Free energy of the spin-½ XXZ model on the square lattice at T = 4

The infinite square lattice has a site at each integer (x,y). Bonds join sites that differ by (1,0) or (0,1). Each site has Pauli matrices X, Y, Z, and H is the sum of −XᵢXⱼ − YᵢYⱼ − (1/2) ZᵢZⱼ over bonds. Bound f = −T ln tr e^(−H/T) per site.

Bounds are rounded outwards (lower ones down, upper ones up). Gaps and their scale Δ come from the printed numbers, and Δ is rounded up.

Cover the lattice with copies of a tile of N sites. The product of their Gibbs states gives Nf ≤ −T ln tr e^(−H_tile/T) + ⟨cut bonds⟩ (Gibbs–Bogoliubov). For a lower bound, put bonds related by H's symmetries in one class, and divide each coupling in the tile by the share of its class that the tiles keep. H is then the mean of that tiling's symmetric images, and as f is concave in H, Nf is at least the scaled tile's free energy.

The tile 1 = (0,0), 2 = (0,1), repeated by (1,0) and (0,2), has these levels, with Sᶻ = ΣZᵢ/2.
Sᶻ = 0: on ↑↓, ↓↑, [1/2, −2; −2, 1/2] gives −3/2, 5/2
Sᶻ = ±1: −1/2
The trace is e^(3/8) + 2e^(1/8) + e^(−5/8) ≈ 4.25655, and the cut bonds average zero, so f ≤ −2.8969. Scaling 1–2 by 4 makes the trace e^(3/2) + 2e^(1/2) + e^(−5/2) ≈ 7.861, so f ≥ −4.1239.

The tile 1 = (0,−1), 2 = (0,0), 3 = (0,1), repeated by (1,0) and (0,3), has these levels.
Sᶻ = ±1/2: on ↑↑↓, ↑↓↑, ↓↑↑, [0, −2, 0; −2, 1, −2; 0, −2, 0] gives (1 − √33)/2, 0, (1 + √33)/2
Sᶻ = ±3/2: −1
The trace is 2e^(0.5931) + 2e^(1/4) + 2 + 2e^(−0.843) ≈ 9.048, so f ≤ −2.9367. Scaling 1–2, 2–3 by 3 makes the trace 2e^(1.7792) + 2e^(3/4) + 2 + 2e^(−2.53) ≈ 18.244, so f ≥ −3.8718.

The tile 1 = (0,−1), 2 = (1,−1), 3 = (0,0), 4 = (1,0), repeated by (2,0) and (0,2), has these levels.
Sᶻ = 0: on ↑↑↓↓, ↑↓↑↓, ↑↓↓↑, ↓↑↑↓, ↓↑↓↑, ↓↓↑↑, [0, 0, −2, −2, 0, 0; 0, 0, −2, −2, 0, 0; −2, −2, 2, 0, −2, −2; −2, −2, 0, 2, −2, −2; 0, 0, −2, −2, 0, 0; 0, 0, −2, −2, 0, 0] gives 1 − √33, 0 (×3), 2, 1 + √33
Sᶻ = ±1: on ↑↑↑↓, ↑↑↓↑, ↑↓↑↑, ↓↑↑↑, [0, −2, −2, 0; −2, 0, 0, −2; −2, 0, 0, −2; 0, −2, −2, 0] gives −4, 0 (×2), 4
Sᶻ = ±2: −2
The trace is e^(1.1861) + 2e^(1) + 2e^(1/2) + 7 + e^(−1/2) + 2e^(−1) + e^(−1.686) ≈ 20.536, so f ≤ −3.0221. Scaling 1–2, 1–3, 2–4, 3–4 by 2 makes the trace e^(2.37228) + 2e^(2) + 2e^(1) + 7 + e^(−1) + 2e^(−2) + e^(−3.372) ≈ 38.609, so f ≥ −3.6535.

These are the bounds from the most compact tiles found, with times that leave out that search.
N | bonds kept | f ≥ | f ≤ | time
2 | 1 of 4 | −4.1239 | −2.8969 | <0.01 s
3 | 2 of 6 | −3.8718 | −2.9367 | <0.01 s
4 | 4 of 8 | −3.6535 | −3.0221 | <0.01 s
6 | 7 of 12 | −3.5486 | −3.0624 | 0.01 s
8 | 10 of 16 | −3.5056 | −3.0825 | 0.03 s
9 | 12 of 18 | −3.4681 | −3.1028 | 0.05 s
11 | 15 of 22 | −3.4535 | −3.1097 | 0.5 s
12 | 17 of 24 | −3.4339 | −3.1230 | 2 s

Now order the sites by y, then x. Give each a shield, a few earlier sites, and let h be its bonds to earlier sites. By strong subadditivity, f is at least the mean over sites of ⟨h⟩ − T[S(site and shield) − S(shield)]. Each term alone is at least −T ln λmax(R), where R is e^(−h/T) traced over the site.
(0,0) has the earlier neighbours (−1,0), (0,−1), and R has eigenvalues 2.000, 2.284 (×2), 2.480. Its shield then grows by (1,−1), (2,−1), (3,−1), (−2,0).
So −4 ln(2.480) gives f ≥ −3.64. The Markov entropy decomposition instead minimizes that mean over density matrices that agree wherever their images under H's symmetries overlap, with shields grown to k sites. Its gap to the best tiling's f ≤ −3.1230 is given relative to Δ = 0.507, the most that the best lower bound lets f lie below −T ln 2.
k | unknown averages | f ≥ | gap/Δ | time
2 | 4 | −3.4508 | 65% | 0.06 s
3 | 15 | −3.3071 | 36% | 0.07 s
4 | 61 | −3.2864 | 32% | 0.1 s
5 | 252 | −3.2849 | 32% | 0.6 s
6 | 827 | −3.2787 | 31% | 10 s

These are some uncertified averages in the density matrices that attain those bounds, with a dash where none of them holds the sites.
average | k = 2 | k = 3 | k = 6
⟨XX⟩ on (0,0), (1,0) | 0.299 | 0.251 | 0.227
⟨ZZ⟩ on (0,0), (1,0) | 0.038 | 0.050 | 0.056
⟨XX⟩ on (0,0), (1,−1) | 0.544 | 0.198 | 0.107
⟨XX⟩ on (−1,0), (1,−1) | – | 0.432 | 0.049

For comparison, the high-temperature series −T ln 2 − (9/4)T⁻¹ + T⁻² + (41/32)T⁻³ is no bound. It is set beside the bounds on f here.
T | k = 5 ≥ | tiles ≤ | series
16 | −11.228 | −11.187 | −11.227
8 | −5.813 | −5.732 | −5.808
4 | −3.285 | −3.123 | −3.253
2 | −2.334 | −2.000 | −2.101
1 | −2.152 | −1.642 | −0.662